Confining the equilibrium size of ¹Σg⁺ in two electrons on six charges 1/4 (line)

Two electrons move in the continuum around fixed point charges: X(1), X(2), X(3), X(4), X(5) and X(6) lie on a line in that order, with spacing R. In atomic units Ĥ = h₁ + h₂ + 1/r₁₂ + C/R, with h = −∇²/2 − (1/4)/r_X(1) − (1/4)/r_X(2) − (1/4)/r_X(3) − (1/4)/r_X(4) − (1/4)/r_X(5) − (1/4)/r_X(6). Here C/R is the centres' exact repulsion, so C is 5·(1/16)/1 + 4·(1/16)/2 + 3·(1/16)/3 + 2·(1/16)/4 + (1/16)/5 ≈ 0.544. The point group is D∞h, of whose rotations about the z axis only multiples of 45° are used to sort the states. E(R) is the lowest level in ¹Σg⁺ (totally symmetric). Where is its minimum, with the shape held fixed?

Bounds are rounded outwards (lower ones down, upper ones up), C is rounded down in the bound for small R, and each chord's constant term comes from its rounded slope. Gaps and the percentage come from the printed numbers, and the gaps are rounded up.

At each size, h is replaced by certified lower bounds on its levels, and 1/r₁₂ by the smaller (Q r₁₂ Q)⁻¹ on a set Q of orbital pairs. That is Bazley's lower bound on E, and it also gives a ρ below the next level. A normalized ψ of K correlated Gaussians gives the upper bound λ, with residual r = (Ĥ − λ)ψ. For a shift c that makes Ĥ + c positive, (Ĥ − E)(Ĥ − ρ)/(Ĥ + c) ≥ 0. This weighted form of Temple's inequality puts E within the gap μ(ρ + c)/(ρ − λ) of λ, for a certified μ ≥ ⟨r|(Ĥ + c)⁻¹|r⟩, rounded up far enough to cover the rounding of λ. An uncertified scan with a small basis locates the well and guides the choice of sizes. At R = 1.84, where ρ = −0.148 and c = 0.805:

K | λ | weighted gap
8 | −0.2303 | 0.00433·0.657/0.0823 ≤ 0.0346
16 | −0.23172 | 0.000994·0.657/0.08372 ≤ 0.00781
32 | −0.23204 | 0.000196·0.657/0.08404 ≤ 0.00154
64 | −0.232104 | 2.56×10⁻⁵·0.657/0.084104 ≤ 0.000200
128 | −0.2321123 | 2.56×10⁻⁶·0.657/0.0841123 ≤ 0.0000200
256 | −0.23211312 | 2.76×10⁻⁷·0.657/0.08411312 ≤ 0.00000216

The well's lowest upper bound is U = −0.23211312, at R = 1.84. Other sizes, each with its own c, can do with fewer Gaussians where they lie well above that:

R | Bazley | ρ | K | λ | weighted gap | best lower bound L | seconds
0.45 | 0.1696 | 0.367 | 8 | 0.1824 | 0.00303·1.769/0.1846 ≤ 0.0291 | 0.1696 | 54
1 | −0.1933 | −0.063 | 32 | −0.18664 | 0.000139·1.144/0.12364 ≤ 0.00129 | −0.18793 | 33
1.5 | −0.2317 | −0.132 | 64 | −0.228309 | 2.13×10⁻⁵·0.766/0.096309 ≤ 0.000170 | −0.228479 | 32
1.73 | −0.2343 | −0.144 | 128 | −0.2318182 | 2.43×10⁻⁶·0.702/0.0878182 ≤ 0.0000195 | −0.2318377 | 55
1.8 | −0.2342 | −0.146 | 256 | −0.23208305 | 4.18×10⁻⁷·0.672/0.08608305 ≤ 0.00000327 | −0.23208632 | 120
1.822 | −0.2345 | −0.147 | 256 | −0.23210961 | 2.66×10⁻⁷·0.675/0.08510961 ≤ 0.00000211 | −0.23211172 | 110
1.84 | −0.2343 | −0.148 | 256 | −0.23211312 | 2.76×10⁻⁷·0.657/0.08411312 ≤ 0.00000216 | −0.23211528 | 120
1.849 | −0.2342 | −0.148 | 256 | −0.23210902 | 2.66×10⁻⁷·0.658/0.08410902 ≤ 0.00000209 | −0.23211111 | 120
1.875 | −0.2340 | −0.149 | 256 | −0.23207619 | 2.59×10⁻⁷·0.662/0.08307619 ≤ 0.00000207 | −0.23207826 | 120
1.97 | −0.2336 | −0.150 | 128 | −0.2317191 | 2.67×10⁻⁶·0.634/0.0817191 ≤ 0.0000208 | −0.2317399 | 46
2.3 | −0.2302 | −0.183 | 64 | −0.228485 | 2.59×10⁻⁵·0.541/0.045485 ≤ 0.000309 | −0.228794 | 69
3.6 | −0.2074 | −0.170 | 8 | −0.2053 | 0.00325·0.369/0.0353 ≤ 0.0340 | −0.2074 | 63
5.5 | −0.1779 | −0.145 | 8 | −0.1763 | 0.00238·0.307/0.0313 ≤ 0.0234 | −0.1779 | 30
7.5 | −0.2128 | −0.190 | 32 | −0.154 | no bound | −0.2128 | 29
16 | −0.1141 | −0.115 | 8 | −0.1052 | no bound | −0.1141 | 40

Scaling lengths by R turns R²Ĥ into a kinetic energy plus R times a fixed potential, so R²E is concave and lies above its chords. Between sizes a and b, R²(E − U) is therefore at least its own chord less |U|(R − a)(b − R). Give each size with L > U the reach w = R√((L − U)/|U|), rounded down. By Cauchy–Schwarz, E stays above U between two sizes whose reaches add up to more than the step between them:

R | L − U | w | w + next w, against the step
0.45 | 0.40171312 | 0.591 | 1.027 > 0.55
1 | 0.04418312 | 0.436 | 0.623 > 0.5
1.5 | 0.00363412 | 0.187 | 0.2465 > 0.23
1.73 | 0.00027542 | 0.0595 | 0.0788 > 0.07
1.8 | 0.00002680 | 0.0193 | 0.02377 > 0.022
1.822 | 0.00000140 | 0.00447 | —
1.84 | −0.00000216 | no reach | —
1.849 | 0.00000201 | 0.00544 | 0.02834 > 0.026
1.875 | 0.00003486 | 0.0229 | 0.1018 > 0.095
1.97 | 0.00037322 | 0.0789 | 0.3539 > 0.33
2.3 | 0.00331912 | 0.275 | 1.445 > 1.3
3.6 | 0.02471312 | 1.17 | 3.82 > 1.9
5.5 | 0.05421312 | 2.65 | 4.81 > 2
7.5 | 0.01931312 | 2.16 | 13.56 > 8.5
16 | 0.11801312 | 11.4 | —

For small R, uniting the centres and dropping the electrons' repulsion (1s², charge 3/2) gives E ≥ −2.25 + 0.5437/R, which is at least 0.46 up to R = 0.2. Its reach there is 0.345, and 0.936 > 0.25 joins it to R = 0.45. For large R, the lowest level of h is above −0.0860 at R = 16 and never falls on stretching (Lieb and Simon), so from there on E ≥ −0.1720 > U. Over all R, then, E is lowest between R = 1.822 and 1.849 (±0.74%). The chords there, rounded down to R²E ≥ 0.77936991 − 0.85066272R and 0.78677869 − 0.85468923R, keep E above −0.2321193 and −0.2321154, so that minimum is in [−0.2321193, −0.23211312]. Bazley's bounds alone first exceed U at R = 1.5 and 2.3, going outwards.